Free energy of a mixed-spin Heisenberg cluster on an open chain of 5

Quantum spins a, c, e of size 1 and b, d of size 1/2 have H = ΣJ S·S′ = a·b + c·d − (b·c + d·e). With ħ and Boltzmann's constant 1, bound F = −T ln Z at T = 1/2.

Bounds are rounded outwards (lower ones down, upper ones up), and the gaps between them come from the printed numbers.

There are 3³ × 2² = 108 states. With X = S(S + 1) = 2 and 3/4, the means mₙ of Hⁿ over them are m₁ = 0, m₂ = ΣJ²XX′/3 = (2×(3/4)×2 + 2×(3/4)×2)/3 = 2 and, with no triangles, m₃ = −ΣJ³XX′/6 = −(2×(3/4)×2 − 2×(3/4)×2)/6 = 0. Exact integer traces give the next ones as 107/12, 0, 2399/48, 0.

Adding angular momenta, a·b ≥ −1, −b·c ≥ −1/2, c·d ≥ −1 and −d·e ≥ −1/2, so H ≥ −3. Likewise a·b ≤ 1/2, −b·c ≤ 1, c·d ≤ 1/2 and −d·e ≤ 1, so H ≤ 3.

Z/108 is the mean over the spectrum of φ(x) = exp(−2x), whose derivatives alternate in sign. A Gauss, Radau or Lobatto rule replaces the spectrum by a few weighted nodes with the same first K moments. It fixes none, one or both of those two ends as nodes, and the others are the roots of an orthogonal polynomial. By Hermite's remainder it overestimates Z if it has a node at −3, and otherwise underestimates it.
K = 2: Radau gives (2/11) φ(−3) + (9/11) φ(2/3) ≈ 73.35 + 0.22, so F ≥ −4.491.
   Radau gives (9/11) φ(−2/3) + (2/11) φ(3) ≈ 3.104 + 0.0005, so F ≤ −2.907.
K = 3: Lobatto gives (1/9) φ(−3) + (7/9) φ(0) + (1/9) φ(3) ≈ 44.83 + 0.78 + 0.0003, so F ≥ −4.252.
   Gauss, from the roots of x² − 2, gives 0.5000 φ(−√2) + 0.5000 φ(√2) ≈ 8.459 + 0.030, so F ≤ −3.410.
K = 4: Radau, from the roots of 168x² − 177x − 218, gives (118/1825) φ(−3) + 0.58669 φ(−0.7283) + 0.34865 φ(1.782) ≈ 26.08 + 2.52 + 0.01, so F ≥ −4.018.
   Radau, from the roots of 168x² + 177x − 218, gives 0.34865 φ(−1.7818) + 0.5867 φ(0.7283) + (118/1825) φ(3) ≈ 12.30 + 0.14 + 0.0002, so F ≤ −3.601.
K = 5: Lobatto, from the roots of 84x² − 109, gives (59/1294) φ(−3) + 0.4544 φ(−√2289/42) + 0.4544 φ(√2289/42) + (59/1294) φ(3) ≈ 18.394 + 4.435 + 0.047 + 0.0001, so F ≥ −3.907.
   Gauss, from the roots of 24x³ − 107x, gives 0.224299 φ(−√642/12) + (59/107) φ(0) + 0.2243 φ(√642/12) ≈ 15.30 + 0.55 + 0.003, so F ≤ −3.722.
K = 6: Radau, from the roots of x³ − 1.0685x² − 3.3326x + 1.3865, gives 0.029744 φ(−3) + 0.30864 φ(−1.585) + 0.48984 φ(0.3856) + 0.17178 φ(2.268) ≈ 12.00 + 7.35 + 0.23 + 0.002, so F ≥ −3.829.
   Radau, from the roots of x³ + 1.0685x² − 3.3326x − 1.3865, gives 0.17178 φ(−2.2683) + 0.48984 φ(−0.3856) + 0.30864 φ(1.585) + 0.029744 φ(3) ≈ 16.04 + 1.06 + 0.01 + 7×10⁻⁵, so F ≤ −3.760.

Twenty traces took <0.01 s. Gaps are relative to −T ln 108 − F, which is 1.45 at the last row's midpoint, and some odd K are skipped.
K | F ≥ | F ≤ | gap
6 | −3.829 | −3.760 | 4.8%
7 | −3.804 | −3.780 | 1.7%
8 | −3.7903 | −3.7843 | 0.41%
9 | −3.7879 | −3.7861 | 0.12%
10 | −3.78673 | −3.78640 | 0.023%
12 | −3.786559 | −3.786541 | 0.0012%
14 | −3.78654890 | −3.78654846 | 3.0×10⁻⁵%
For the lower bound at K = 6, the floor −2.71 from a certified diagonalization gives −3.807.

Lieb's coherent-state bounds put Z/108 between those of classical spins of lengths S and S + 1. On this tree they are products of sinh(u)/u over bonds, where u is |J|/T times the two lengths. The shorter spins have u = 1 (×4) and the longer ones 6 (×4), so −9.38 ≤ F ≤ −2.66.

The susceptibility has χT = tr M²e^(−H/T)/Z, with M = ΣSᶻ. The same rules bound that trace, on the spectrum weighted by M², and it is divided by the opposite bound on Z. The mean of M² over all states is ΣX/3 = 5/2, that of M²H is (2/9)ΣJXX′ = 0, and higher powers of H give 59/18, 0, 87/8, 0. With K = 12:
T | F ≥ | F ≤ | χT ≥ | χT ≤
2 | −9.850 | −9.849 | 2.306 | 2.307
1 | −5.578 | −5.577 | 1.907 | 1.908
1/2 | −3.787 | −3.786 | 1.292 | 1.293
1/4 | −3.113 | −3.110 | 0.88 | 0.91
1/8 | −2.90 | −2.84 | 0.41 | 1.18